Casimir bounds for a Heisenberg magnet on a graph of eight sites and twelve bonds

Site i has spin sᵢ and spin vector Sᵢ (ħ = 1). Enclose the lowest eigenvalue E₀ of
  (a) H = 2S₁·S₂ + 2S₁·S₃ + 2S₂·S₄ + 3S₂·S₅ + 3S₂·S₆ + 2S₃·S₄ + 3S₃·S₅ + 3S₃·S₆ + 2S₅·S₇ + 2S₅·S₈ + 2S₆·S₇ + 2S₆·S₈, with all spins 1/2
  (b) H = 2S₁·S₂ + 2S₁·S₃ + 2S₂·S₄ + S₂·S₅ + S₂·S₆ + 2S₃·S₄ + S₃·S₅ + S₃·S₆ + 2S₅·S₇ + 2S₅·S₈ + 2S₆·S₇ + 2S₆·S₈, with all spins 1/2
  (c) H = 2S₁·S₂ + S₁·S₃ + 2S₂·S₄ + 2S₂·S₅ + S₂·S₆ + S₃·S₄ + S₃·S₅ + 2S₃·S₆ + 2S₅·S₇ + 2S₅·S₈ + 2S₆·S₇ + 2S₆·S₈, with all spins 1

(a) Giving each term its own lowest eigenvalue, E₀ ≥ −21. Larger blocks can do better, and the addition of angular momenta solves some of them.

If the spins of two groups of sites add up to p ≥ q, the scalar product of their spin vectors is at least −q(p + 1). Allowing stars (a site with some of its neighbours), write H as the sum of the left sides in
  2S₂·(S₁ + S₄ + S₅ + S₆) ≥ −2·(1/2)·3 = −3
  2S₃·(S₁ + S₄ + S₅ + S₆) ≥ −3
  S₅·(S₂ + S₃ + S₇ + S₈) ≥ −(1/2)·3 = −3/2
  S₆·(S₂ + S₃ + S₇ + S₈) ≥ −3/2
  S₇·(S₅ + S₆) ≥ −(1/2)·2 = −1
  S₈·(S₅ + S₆) ≥ −1
The shared terms add up: 2 + 1 = 3 for S₂·S₅, S₂·S₆, S₃·S₅, S₃·S₆; 1 + 1 = 2 for S₅·S₇, S₅·S₈, S₆·S₇, S₆·S₈. So E₀ ≥ −11. Allowing bipartite blocks (two groups with every bond between them) gains nothing.

For an upper bound, take the state with
  S₂ + S₃ + S₇ + S₈ (spin 2) and S₁ + S₄ + S₅ + S₆ (spin 2) coupled to spin 0, with scalar product −6
In a group of sites at its largest spin p, Sᵢ acts as sᵢ/p times the group's spin, and an inner bond gives sᵢsⱼ. This gives ⟨H⟩ = 2·(−3/8) + 2·(−3/8) + 2·(−3/8) + 3·(−3/8) + 3·(−3/8) + 2·(−3/8) + 3·(−3/8) + 3·(−3/8) + 2·(−3/8) + 2·(−3/8) + 2·(−3/8) + 2·(−3/8) = −21/2 = −10.5.

Hence −11 ≤ E₀ ≤ −10.5, a gap of 4.8% of the trial energy's depth below the spectrum's mean (at 0). Numerically (uncertified) E₀ ≈ −10.5601, so the lower bound has 88% of the slack.

(b) Term by term, E₀ ≥ −15.

Allowing stars, write H as the sum of the left sides in
  S₁·(S₂ + S₃) ≥ −1
  S₂·(S₁ + S₄ + S₅ + S₆) ≥ −3/2
  S₃·(S₁ + S₄ + S₅ + S₆) ≥ −3/2
  S₄·(S₂ + S₃) ≥ −1
  2S₇·(S₅ + S₆) ≥ −2·(1/2)·2 = −2
  2S₈·(S₅ + S₆) ≥ −2
Here 1 + 1 = 2 for S₁·S₂, S₁·S₃, S₂·S₄, S₃·S₄. So E₀ ≥ −9. Allowing bipartite blocks gains nothing.

For an upper bound, take the state with
  S₂ + S₃ (spin 1) and S₁ + S₄ (spin 1) coupled to spin 0, with scalar product −2
  S₇ + S₈ (spin 1) and S₅ + S₆ (spin 1) coupled to spin 0, with scalar product −2
A bond between separate factors of the state gives ⟨Sᵢᶻ⟩⟨Sⱼᶻ⟩. This gives ⟨H⟩ = 2·(−1/2) + 2·(−1/2) + 2·(−1/2) + 2·(−1/2) + 2·(−1/2) + 2·(−1/2) + 2·(−1/2) + 2·(−1/2) = −8.

Hence −9 ≤ E₀ ≤ −8, a gap of 13% of the trial energy's depth below the spectrum's mean (at 0). Numerically E₀ ≈ −8.3498, so the lower bound has 65% of the slack.

(c) Term by term, E₀ ≥ −40.

Allowing stars, write H as the sum of the left sides in
  S₂·(S₁ + S₄ + S₅) ≥ −1·4 = −4
  S₂·(S₁ + S₄ + S₅ + S₆) ≥ −1·5 = −5
  S₃·(S₁ + S₄ + S₅ + S₆) ≥ −5
  2S₅·(S₇ + S₈) ≥ −2·1·3 = −6
  S₆·(S₇ + S₈) ≥ −1·3 = −3
  S₆·(S₃ + S₇ + S₈) ≥ −4
Here 1 + 1 = 2 for S₁·S₂, S₂·S₄, S₂·S₅, S₃·S₆, S₆·S₇, S₆·S₈. So E₀ ≥ −27. Allowing bipartite blocks gains nothing.

For an upper bound, take the state with
  S₂ + S₃ + S₇ + S₈ (spin 4) and S₁ + S₄ + S₅ + S₆ (spin 4) coupled to spin 0, with scalar product −20
This gives ⟨H⟩ = 2·(−5/4) − 5/4 + 2·(−5/4) + 2·(−5/4) − 5/4 − 5/4 − 5/4 + 2·(−5/4) + 2·(−5/4) + 2·(−5/4) + 2·(−5/4) + 2·(−5/4) = −25.

Hence −27 ≤ E₀ ≤ −25, a gap of 8.0% of the trial energy's depth below the spectrum's mean (at 0). Numerically E₀ ≈ −25.6538, so the lower bound has 67% of the slack.